An electron in a layer with a magnetic field and a Robin wall: local-energy bounds

In effective atomic units, H = −½ d²/dz² + 0.00125z² acts in the 1D continuum region 0 < z < 10, with ψ = 0 at z = 0 and ∂ψ/∂z = −0.25ψ at z = 10. A magnetic field B = 0.05 lies in the plane of the walls, and the momentum along them centres its parabola at z = 0. Bound E, the lowest level, from both sides.

Bounds, including intermediate ones, are rounded outwards (lower ones down, upper ones up). Gaps and shortfalls come from the printed numbers.

Since 0.00125z² ≥ 0, and the lowest level without it is at least 0.02833, E ≥ 0.02833.

Put z = 10x and write ψ = f(x). On 0 < x < 1,
  Hf = [−f″ + 25x² f]/200.
The boundary conditions are f(0) = 0 and f′(1) = −(5/2)f(1). If f > 0 inside, E lies between the extremes of the local energy e = Hf/f (Barta). For e to stay finite, f needs f″(0) = 0.

For f = a₀ + a₁x + a₂x² + a₃x³ that means a₀ = 0, a₂ = 0 and 5a₀ + 7a₁ + 9a₂ + 11a₃ = 0, so f = 11x − 7x³ = x(11 − 7x²). Then e = (42 + 275x² − 175x⁴)/(2200 − 1400x²), which is least at x = 0 and greatest at x = 1, so 21/1100 ≤ E ≤ 0.1775.

Degree 4 allows:
  f = x(9 − 14x² + 7x³) = 9x − 14x³ + 7x⁴,
  f′ = 9 − 42x² + 28x³,
  f″ = −84x + 84x²,
  200·Hf = 84x − 84x² + 225x³ − 350x⁵ + 175x⁶,
  e = (84 − 84x + 225x² − 350x⁴ + 175x⁵)/(1800 − 2800x² + 1400x³).
Expand both polynomials in x^j(1 − x)^(5 − j):
j | numerator | denominator | ratio
0 | 84 | 1800 | 0.0467
1 | 336 | 9000 | 0.0373
2 | 729 | 15200 | 0.0480
3 | 1011 | 11000 | 0.0919
4 | 409 | 3400 | 0.1203
5 | 50 | 400 | 0.1250
The denominators are positive, so f has no other zero and e is a weighted mean of the ratios. Rows 1 and 5 prove 0.0373 ≤ E ≤ 0.1250.

Degree 7 does better:
  f = x(19 − 47x² − 5x³ + 94x⁴ − 80x⁵ + 21x⁶) = 19x − 47x³ − 5x⁴ + 94x⁵ − 80x⁶ + 21x⁷,
  f′ = 19 − 141x² − 20x³ + 470x⁴ − 480x⁵ + 147x⁶,
  f″ = −282x − 60x² + 1880x³ − 2400x⁴ + 882x⁵,
  200·Hf = 282x + 60x² − 1405x³ + 2400x⁴ − 2057x⁵ − 125x⁶ + 2350x⁷ − 2000x⁸ + 525x⁹,
  e = (282 + 60x − 1405x² + 2400x³ − 2057x⁴ − 125x⁵ + 2350x⁶ − 2000x⁷ + 525x⁸)/(3800 − 9400x² − 1000x³ + 18800x⁴ − 16000x⁵ + 4200x⁶).
Expand both polynomials in x^j(1 − x)^(8 − j):
j | numerator | denominator | ratio
0 | 282 | 3800 | 0.07421
1 | 2316 | 30400 | 0.07618
2 | 6911 | 97000 | 0.07125
3 | 11022 | 155400 | 0.07093
4 | 10708 | 138800 | 0.07715
5 | 5439 | 74000 | 0.07350
6 | 1714 | 24400 | 0.07025
7 | 343 | 4600 | 0.07457
8 | 30 | 400 | 0.07500
Rows 6 and 4, rounded outwards, prove 0.07024 ≤ E ≤ 0.07715. Subdivision sharpens that to 0.07305 ≤ E ≤ 0.07500, with e least near x = 0.37.

The next level is Δ ≈ 0.113 higher. Polynomials fitted to flatten e about a numerical solution's energy, checked exactly, give:
degree | lower | upper | gap/Δ | seconds
5 | 0.066 | 0.088 | 0.19 | 0.009
7 | 0.07292 | 0.07385 | 0.0082 | 0.009
9 | 0.073348 | 0.073420 | 6.4e-4 | 0.01
11 | 0.0733817 | 0.0733860 | 3.8e-5 | 0.02
14 | 0.073383803 | 0.073383825 | 1.9e-7 | 0.02

At E ≈ 0.073384 the eigenfunction's series begins x − 2.45x³ + 3.05x⁵, and f/19 begins x − 2.47x³ − 0.263x⁴ + 4.95x⁵. The printed f of degree 7 has ⟨z⟩ ≈ 5.063, against 5.061 for the eigenfunction (both uncertified). Its bounds are 0.017 Δ apart, while its mean energy is only 1.7e-6 Δ above E (from unrounded values). The comparison bound falls short of the best upper bound by 0.40 Δ (potential's minimum).

The lowest level of H + gz is concave in g, with slope ⟨z⟩. Local-energy bounds put it above 0.07388959 at g = 0.0001, above 0.07287730 at g = −0.0001 and below 0.07338382 at g = 0. The two chords give 5.0577 ≤ ⟨z⟩ ≤ 5.0652.